O⁶⁺ with a screening length of 0.4: a lower bound from the local energy, built term by term

Electrons 1 and 2 move around a fixed nucleus of charge 8. Their distances from it are a and b, and from each other u, and ∇ acts on the coordinates of both. A plasma screens each interaction over a length of 0.4. E is the ground-state energy. In atomic units
  H = −∇²/2 + V, with V = −8 exp(−2.5a)/a − 8 exp(−2.5b)/b + exp(−2.5u)/u.
A large variational calculation gives E ≈ −29.2295 (computed). The task is to prove a lower bound without a basis set.

For x ≥ 0, 1 − 2x/(2 + x) ≤ exp(−x) ≤ 1 − 12x/(12 + 6x + x²). So for lower bounds V may be replaced by the smaller, rational
  V = −8/a − 8/b + 1/u − 2/(0.8 + u) + 192/(5(1.92 + 2.4a + a²)) + 192/(5(1.92 + 2.4b + b²)).
The configurations are |a − b| ≤ u ≤ a + b. The cosines of the triangle's angles at 1, 2 and the nucleus are c₁ = (a² + u² − b²)/(2au), c₂ = (b² + u² − a²)/(2bu) and c = (a² + b² − u²)/(2ab). The lowest state is unique and has no nodes, so it is a function of a, b and u that is symmetric in a and b. With Δ = ∇²,
  |∇a|² = 1, |∇b|² = 1, |∇u|² = 2, ∇a·∇b = 0, ∇a·∇u = c₁, ∇b·∇u = c₂, Δa = 2/a, Δb = 2/b, Δu = 4/u.

The local energy of φ = exp(−S) is
  W = Hφ/φ = V + ΔS/2 − |∇S|²/2.
For any state ψ of this form, integration by parts gives ⟨ψ|H − W|ψ⟩ = ∫|∇ψ − ψ∇φ/φ|²/2 ≥ 0, so E ≥ inf W (Barta's inequality). Here S must be finite inside the region. It may have cusps, but no kink across a surface, which would add a delta function to W. W is concave in the coefficients of S, so optimizing them is a convex problem with one constraint for each configuration, and only a few constraints are active. Adding a multiple of f to S changes W at the rate Δf/2 − ∇S·∇f. It can raise the best bound by at most its coefficient times the sum of these rates, weighted by the active constraints' Lagrange multipliers. Limits are for ε → 0⁺. Where W diverges, the constraint is that its leading coefficient is not negative, and the rates are those of that coefficient. The rates use the printed coefficients. Multipliers and optimized values are only computed. The multipliers add up to 1, apart from those where W diverges, and negligible ones are left out. “Proved” means that W ≥ the bound, with its denominators cleared, was verified rigorously for all configurations by Bernstein subdivision. Proved bounds are rounded down, and the gaps and their percentages come from the bounds and E as printed.

Start with S = α(a + b) + βu, for which
  W = (α − 8)/a + (α − 8)/b + (2β + 1)/u − α² − β² − αβc₁ − αβc₂ − 2/(0.8 + u) + 192/(5(1.92 + 2.4a + a²)) + 192/(5(1.92 + 2.4b + b²)).
With β = 0.01 and α = 8, E ≥ −65 is proved, which leaves a gap of 36 to the computed E.
At the optimum, the active constraints are:
  (1) a = 801, b = 801, u = 2 (0° apart as seen from the nucleus): multiplier 0.94
  (2) a = 250, b = 250, u = 500 (in line on opposite sides of the nucleus): multiplier 0.06
  (3) a = 0.2 + ε, b = ε, u = 0.2 (electron 2 at the nucleus, in line on the same side of the nucleus): εW → α − 8, multiplier 16
Constraint (1) lies on a = b, where
  W = −β²(4b² − u²)/(4b²) + 2(α − 8)/b + (2β + 1)/u − 2/(0.8 + u) + 384/(5(1.92 + 2.4b + b²)) − (α + 0.5βu/b)².

Each new term comes from a scan of simple ones, with constants sized from the variational wave function. Every candidate in turn is added, with all the coefficients roughly optimized, and one is picked by how much of the gap it closes, with a penalty for a long Δf. The other candidates shown are sampled afterwards, favouring those that gain, but leaving out any that beat it or nearly tie. Pairs of the candidates shown are tried too, though some may be skipped. A pair is kept only if it looks clearly better than those tried that include the term picked and have no tiny coefficient. The search also tries dropping a term that it added earlier, or changing any constant in it. These tries are reported only when they are adopted.

Round 1. About 130 candidates are tried for a term γf, including these:
  f = a²/(2 + a + b + u) + b²/(2 + a + b + u).
  f = ln(0.5 + a² + u²) + ln(0.5 + b² + u²), Δf = 18/(0.5 + a² + u²) − 4a²/(0.5 + a² + u²)² − 8u²/(0.5 + a² + u²)² − 8auc₁/(0.5 + a² + u²)² + 18/(0.5 + b² + u²) − 4b²/(0.5 + b² + u²)² − 8u²/(0.5 + b² + u²)² − 8buc₂/(0.5 + b² + u²)².
  f = a²/(0.5 + a) + b²/(0.5 + b), Δf = 6/(0.5 + a) − 6a/(0.5 + a)² + 2a²/(0.5 + a)³ + 6/(0.5 + b) − 6b/(0.5 + b)² + 2b²/(0.5 + b)³.
  f = ln(0.2 + a² + u²) + ln(0.2 + b² + u²), Δf = 18/(0.2 + a² + u²) − 4a²/(0.2 + a² + u²)² − 8u²/(0.2 + a² + u²)² − 8auc₁/(0.2 + a² + u²)² + 18/(0.2 + b² + u²) − 4b²/(0.2 + b² + u²)² − 8u²/(0.2 + b² + u²)² − 8buc₂/(0.2 + b² + u²)².
With all the coefficients optimized again:
  f | rates at (1), (2), (3) | weighted sum | best γ | bound
  a²/(2 + a + b + u) + b²/(2 + a + b + u) | −8.5, −4.0, −0.0069 | −8.3 | −2.0 | −57
  ln(0.5 + a² + u²) + ln(0.5 + b² + u²) | −0.040, −0.13, 0 | −0.045 | no gain (meaning under about 1% of what is left to gain)
  a²/(0.5 + a) + b²/(0.5 + b) | −16, −16, 0 | −16 | −3.5 | −34
  ln(0.2 + a² + u²) + ln(0.2 + b² + u²) | −0.040, −0.13, 0 | −0.045 | no gain
Keep a²/(0.5 + a) + b²/(0.5 + b), so that S = α(a + b) + βu + γ(a²/(0.5 + a) + b²/(0.5 + b)).
With γ = −3.5, β = −0.2 and α = 8.8, E ≥ −33.9 is proved, which leaves a gap of 4.7.
At the optimum, the active constraints are:
  (1) a = 0.112, b = 0.112, u = 0.196 (122° apart as seen from the nucleus): multiplier 0.51
  (2) a = 13.097, b = 0.097, u = 13 (in line on the same side of the nucleus): multiplier 0.49

Round 2. About 130 candidates are tried for a term δf, including these:
  f = ln(0.03 + (a − u)²) + ln(0.03 + (b − u)²).
  f = ln(0.05 + a²) + ln(0.05 + b²), Δf = 6/(0.05 + a²) − 4a²/(0.05 + a²)² + 6/(0.05 + b²) − 4b²/(0.05 + b²)².
  f = au/(1 + a + b + u) + bu/(1 + a + b + u).
  f = (b − u)/(0.5 + a) + (a − u)/(0.5 + b), Δf = 2/(b(0.5 + a)) − 4/(u(0.5 + a)) − 2(b − u)/(a(0.5 + a)²) + 2c₁/(0.5 + a)² + 2(b − u)/(0.5 + a)³ + 2/(a(0.5 + b)) − 4/(u(0.5 + b)) − 2(a − u)/(b(0.5 + b)²) + 2c₂/(0.5 + b)² + 2(a − u)/(0.5 + b)³.
  f = b²/(2 + a + u) + a²/(2 + b + u).
  f = ln(0.01 + (a − u)²) + ln(0.01 + (b − u)²).
With all the coefficients optimized again:
  f | rates at (1), (2) | weighted sum | best δ | bound
  ln(0.03 + (a − u)²) + ln(0.03 + (b − u)²) | 3.4, −26 | −11 | no gain
  ln(0.05 + a²) + ln(0.05 + b²) | 30, 18 | 24 | 0.15 | −30.9
  au/(1 + a + b + u) + bu/(1 + a + b + u) | 0.53, 0.066 | 0.30 | 1.5 | −33.4
  (b − u)/(0.5 + a) + (a − u)/(0.5 + b) | 18.4, −16.8 | 1.2 | no gain
  b²/(2 + a + u) + a²/(2 + b + u) | 1.1, −13 | −5.8 | −0.27 | −32.6
  ln(0.01 + (a − u)²) + ln(0.01 + (b − u)²) | −58, −79 | −68 | −0.0031 | −33.6
Keep ln(0.05 + a²) + ln(0.05 + b²), so that S = α(a + b) + βu + γ(a²/(0.5 + a) + b²/(0.5 + b)) + δ(ln(0.05 + a²) + ln(0.05 + b²)).
With δ = 0.15, γ = −2.9, β = −0.14 and α = 8.11, E ≥ −30.9 is proved, which leaves a gap of 1.7.
At the optimum, the active constraints are:
  (1) a = 0.19, b = 0.19, u = 0.32 (115° apart as seen from the nucleus): multiplier 0.57
  (2) a = 0.287, b = 0.049, u = 0.238 (in line on the same side of the nucleus): multiplier 0.32
  (3) a = 8.45, b = 0.15, u = 8.3 (in line on the same side of the nucleus): multiplier 0.11

Round 3. About 120 candidates are tried for a term ηf, including these:
  f = (b − u)²/(0.1 + a)² + (a − u)²/(0.1 + b)².
  f = (b − u)³/(0.1 + a)² + (a − u)³/(0.1 + b)².
  f = ab/(a + b + u), Δf = 2a/(b(a + b + u)) + 2b/(a(a + b + u)) − 2a(2 + c₂)/(a + b + u)² − 4ab/(u(a + b + u)²) − 2b(2 + c₁)/(a + b + u)² + 4ab(2 + c₁ + c₂)/(a + b + u)³.
  f = ab/(1 + a + b)², Δf = 2a/(b(1 + a + b)²) + 2b/(a(1 + a + b)²) − 8a/(1 + a + b)³ − 8b/(1 + a + b)³ + 12ab/(1 + a + b)⁴.
  f = ab/(a + b), Δf = 2(a⁴ + b⁴)/(ab(a + b)³).
  f = ln(0.05 + a² + u²) + ln(0.05 + b² + u²), Δf = 18/(0.05 + a² + u²) − 4a²/(0.05 + a² + u²)² − 8u²/(0.05 + a² + u²)² − 8auc₁/(0.05 + a² + u²)² + 18/(0.05 + b² + u²) − 4b²/(0.05 + b² + u²)² − 8u²/(0.05 + b² + u²)² − 8buc₂/(0.05 + b² + u²)².
  f = u²/(0.2 + a + b), Δf = 12/(0.2 + a + b) − 2u²/(a(0.2 + a + b)²) − 2u²/(b(0.2 + a + b)²) − 4u(c₁ + c₂)/(0.2 + a + b)² + 4u²/(0.2 + a + b)³.
With all the coefficients optimized again:
  f | rates at (1), (2), (3) | weighted sum | best η | bound
  (b − u)²/(0.1 + a)² + (a − u)²/(0.1 + b)² | −8.9, −53, −38 | −26 | −0.0044 | −30.81
  (b − u)³/(0.1 + a)² + (a − u)³/(0.1 + b)² | −3.1, −17, −27 | −10 | −0.019 | −30.76
  ab/(a + b + u) | −1.0, 5.1, −0.54 | 1.0 | 0.53 | −30.40
  ab/(1 + a + b)² | −0.52, 1.5, −0.10 | 0.17 | 0.37 | −30.82
  ab/(a + b) | −2.3, 6.7, −1.1 | 0.71 | 0.35 | −30.68
  ln(0.05 + a² + u²) + ln(0.05 + b² + u²) | −55, 76, 0.38 | −7.0 | −0.020 | −30.78
  u²/(0.2 + a + b) | −4.0, 11, 11 | 2.5 | 0.058 | −30.76
Keep ab/(a + b + u), so that S = α(a + b) + βu + γ(a²/(0.5 + a) + b²/(0.5 + b)) + δ(ln(0.05 + a²) + ln(0.05 + b²)) + ηab/(a + b + u).
With η = 0.53, δ = 0.15, γ = −2.66, β = −0.13 and α = 7.81, E ≥ −30.44 is proved, which leaves a gap of 1.2.
At the optimum, the active constraints are:
  (1) a = 0.176, b = 0.176, u = 0.266 (98° apart as seen from the nucleus): multiplier 0.71
  (2) a = 8.17, b = 0.17, u = 8 (in line on the same side of the nucleus): multiplier 0.15
  (3) a = 0.257, b = 0.043, u = 0.214 (in line on the same side of the nucleus): multiplier 0.11
  (4) a = 0.025, b = 0.025, u = 0.05 (in line on opposite sides of the nucleus): multiplier 0.03
Constraint (4) lies on a = 0.5u, b = 0.5u, where
  W = (32α + 16β + 3η − 248)/(8u) + 6γ/(0.5 + 0.5u) − 3γu/(0.5 + 0.5u)² + γu²/(2(0.5 + 0.5u)³) + 6δ/(0.05 + 0.25u²) − δu²/(0.05 + 0.25u²)² − 2/(0.8 + u) + 384/(5(1.92 + 1.2u + 0.25u²)) − (α + β + η/8 + γu/(0.5 + 0.5u) − γu²/(4(0.5 + 0.5u)²) + δu/(0.05 + 0.25u²))².

Round 4. About 110 candidates are tried for a term ζf, including these:
  f = 1/(0.3 + a + b + u), Δf = −2/(a(0.3 + a + b + u)²) − 2/(b(0.3 + a + b + u)²) − 4/(u(0.3 + a + b + u)²) + 4(2 + c₁ + c₂)/(0.3 + a + b + u)³.
  f = ln(2 + a + u) + ln(2 + b + u), Δf = 2/(a(2 + a + u)) + 4/(u(2 + a + u)) − (3 + 2c₁)/(2 + a + u)² + 2/(b(2 + b + u)) + 4/(u(2 + b + u)) − (3 + 2c₂)/(2 + b + u)².
  f = ln(0.3 + u), Δf = 4/(u(0.3 + u)) − 2/(0.3 + u)².
  f = b²/(2 + a + u) + a²/(2 + b + u).
  f = ln(0.2 + a²) + ln(0.2 + b²), Δf = 6/(0.2 + a²) − 4a²/(0.2 + a²)² + 6/(0.2 + b²) − 4b²/(0.2 + b²)².
  f = ln(0.05 + u²), Δf = 12/(0.05 + u²) − 8u²/(0.05 + u²)².
With all the coefficients optimized again:
  f | rates at (1), (2), (3), (4) | weighted sum | best ζ | bound
  1/(0.3 + a + b + u) | 17, 0.015, −27, −430 | −3.8 | no gain
  ln(2 + a + u) + ln(2 + b + u) | −4.7, −0.022, 14, 54 | −0.18 | −0.19 | −30.36
  ln(0.3 + u) | −8.9, 0.33, 17, 62 | −2.5 | −0.070 | −30.27
  b²/(2 + a + u) + a²/(2 + b + u) | 0.35, −8.6, 0.29, 2.5 | −0.93 | −0.16 | −30.26
  ln(0.2 + a²) + ln(0.2 + b²) | 1.6, −0.62, 7.5, 26 | 2.6 | 0.18 | −30.08
  ln(0.05 + u²) | −17, 0.68, 48, 82 | −4.2 | −0.031 | −30.32
Keep ln(0.2 + a²) + ln(0.2 + b²), so that S = α(a + b) + βu + γ(a²/(0.5 + a) + b²/(0.5 + b)) + δ(ln(0.05 + a²) + ln(0.05 + b²)) + ηab/(a + b + u) + ζ(ln(0.2 + a²) + ln(0.2 + b²)).
With ζ = 0.2, η = 0.6, δ = 0.1, γ = −2.8, β = −0.1 and α = 7.833, E ≥ −30.11 is proved, which leaves a gap of 0.88.

So far, S = 7.833(a + b) − 0.1u − 2.8(a²/(0.5 + a) + b²/(0.5 + b)) + 0.1(ln(0.05 + a²) + ln(0.05 + b²)) + 0.6ab/(a + b + u) + 0.2(ln(0.2 + a²) + ln(0.2 + b²))
gives E ≥ −30.11. The gap is 2.5% of the first one. Optimized, all the terms give −30.08, and leaving out one that was added earlier would give:
  without a²/(0.5 + a) + b²/(0.5 + b): −62
  without ln(0.05 + a²) + ln(0.05 + b²): −30.69
  without ab/(a + b + u): −30.77

The search went further. Those steps are left out, as each gained little or was not proved, but they did lead to a better bound. The best one proved is E ≥ −29.98, which leaves a gap of 0.75, and comes from
  S = 7.87(a + b) + 0.073u − 2.9(a²/(0.5 + a) + b²/(0.5 + b)) + 0.08(ln(0.05 + a²) + ln(0.05 + b²)) + 0.6ab/(a + b + u) + 0.26(ln(0.2 + a²) + ln(0.2 + b²)) − 0.1 ln(0.3 + u).